The order of 2 forms of C₄H₅BS, by two-sided energy bounds

A. 2-Borylthiophene, C₄H₅BS, is the planar ring S–C(BH₂)–CH–CH–CH, numbered 1 to 5 in that order, with B6 on C2. The ring atoms lie on a circle in the yz plane, with z pointing from its centre to S1 and numbers increasing from +z towards +y, and outside bonds are radial (120° angles within substituents). It has S1–C2 = 1.74, C2–C3 = 1.41, C3–C4 = 1.41, C4–C5 = 1.39, C5–S1 = 1.71, C2–B6 = 1.52, B–H = 1.19 and C–H = 1.09 Å. Its state is the lowest ¹A′ in Cs, from π₁² π₂² π₃².
B. 3-Borylthiophene, C₄H₅BS, is the planar ring S–CH–C(BH₂)–CH–CH, numbered 1 to 5 in that order, with B6 on C3. The ring atoms lie on a circle in the yz plane, with z pointing from its centre to S1 and numbers increasing from +z towards +y, and outside bonds are radial (120° angles within substituents). It has S1–C2 = 1.70, C2–C3 = 1.40, C3–C4 = 1.44, C4–C5 = 1.38, C5–S1 = 1.72, C3–B6 = 1.54, C–H = 1.09 and B–H = 1.19 Å. Its state is the lowest ¹A′ in Cs, from π₁² π₂² π₃².

At each geometry Ĥ is the Coulomb Hamiltonian of 6 π electrons (44 more are frozen) in 6 orbitals: the highest occupied π orbitals of restricted Hartree–Fock in cc-pVDZ, and the virtual combinations that complete the STO-3G π space by largest overlap. Its rounded integrals define a finite-basis problem, not the continuum one. Bound the energy differences, in mEh, from k Lanczos steps on each Hartree–Fock (HF) determinant. Bounds are rounded outwards. Widths are taken from the printed bounds; other table entries, intermediate steps and diagnostics use unrounded values.

As exceptions, Ritz differences, bounds on differences and percentages based on them come from bounds that are already rounded. The percentage after “at least” is rounded down.

Count each spectrum from its own HF energy (−576.578 Eh for A), so that the first Lanczos element is a₁ = 0. Later diagonal elements are a_k, and off-diagonal ones b_k. β is the second level rounded down, proved by an untimed Cholesky factorization of the whole matrix with its lowest state lifted. Percentages are the largest uncertified weights of excitations.
form | HF energy | states | second level | β | largest part of b₁² | b₁ | a₂ | b₂
A | 0 | 175 | 53% π₂ → π₄ | 203 | 10% π₃² → π₄² | 186.38 | 825.76 | 319.77
B | 7.78789 | 175 | 44% π₂ → π₄ | 226 | 12% π₃² → π₅² | 187.67 | 822.59 | 312.26

The lowest Ritz value U is an upper bound, and Temple's U − σ²/(β − U) a lower one. Lehmann's, the best from the same moments, is the lowest level after adding the diagonal element that makes β an eigenvalue. Take k = 2. For A, U = 825.76/2 − √(825.76²/4 + 186.38²) ≈ −40.12, with the residual σ = 319.77×40.12/√(186.38² + 40.12²) = 67.29, so Temple gives −40.12 − 67.29²/243.12 ≈ −58.8. Lehmann's extra element is 203 + 319.77²/(825.76 − 203 + 186.38²/203) = 331.8, which gives −56.2. For B, U = 822.59/2 − √(822.59²/4 + 187.67²) ≈ −40.79, with the residual σ = 312.26×40.79/√(187.67² + 40.79²) = 66.32, so Temple gives −40.79 − 66.32²/266.79 ≈ −57.3. Lehmann's extra element is 226 + 312.26²/(822.59 − 226 + 187.67²/226) = 355.6, which gives −55.1.

To enclose the difference between B and A (uncertified, 7.863), start from that of the HF energies, add a bound on the first one's correlation energy, and subtract the opposite bound on the second's. The correlation energies shown use Lehmann's bound:
k | ms | correlation, A | correlation, B | Ritz difference (no bound) | Temple | Lehmann | width/difference
1 | 0.2 | [−171.2, 0] | [−155.9, 0] | 7.8 | [−148.2, 179.0] | [−148.2, 179.0] | 42
2 | 0.3 | [−56.2, −40.1] | [−55.1, −40.7] | 7.2 | [−9.5, 25.9] | [−7.3, 23.3] | 3.9
3 | 0.4 | [−47.3, −44.1] | [−46.7, −44.4] | 7.49 | [4.6, 11.8] | [5.1, 10.7] | 0.71
4 | 0.4 | [−45.66, −44.97] | [−45.43, −44.99] | 7.77 | [7.16, 8.75] | [7.32, 8.46] | 0.14
6 | 0.5 | [−45.267, −45.208] | [−45.180, −45.138] | 7.86 | [7.777, 7.965] | [7.815, 7.917] | 0.013
8 | 0.7 | [−45.238, −45.231] | [−45.162, −45.157] | 7.86 | [7.852, 7.875] | [7.856, 7.869] | 0.0017

Against the uncertified −45.235 and −45.160, the printed upper bounds at k = 4 are off by 0.265 and 0.17, which cancel to 0.095 in their difference. In the enclosure they add, along with Lehmann's 0.425 and 0.27, to 1.13 before its own rounding. The first row to prove that B lies above A is k = 3. Correlation within this space raises the difference by at least 0.87%.

form | largest weights (uncertified) | correlation, k = 8 | above A | kJ/mol | CCSD(T), kJ/mol
A | 94% RHF and 1.2% π₃² → π₄² | [−45.238, −45.231] | 0 | 0 | 0
B | 94% RHF | [−45.162, −45.157] | [7.856, 7.869] | [20.62, 20.67] | 22.5

The last column, uncertified, correlates the valence electrons in all of cc-pVDZ. It puts B 9.0% above the middle of its interval, an effect of the small space that the bounds do not cover.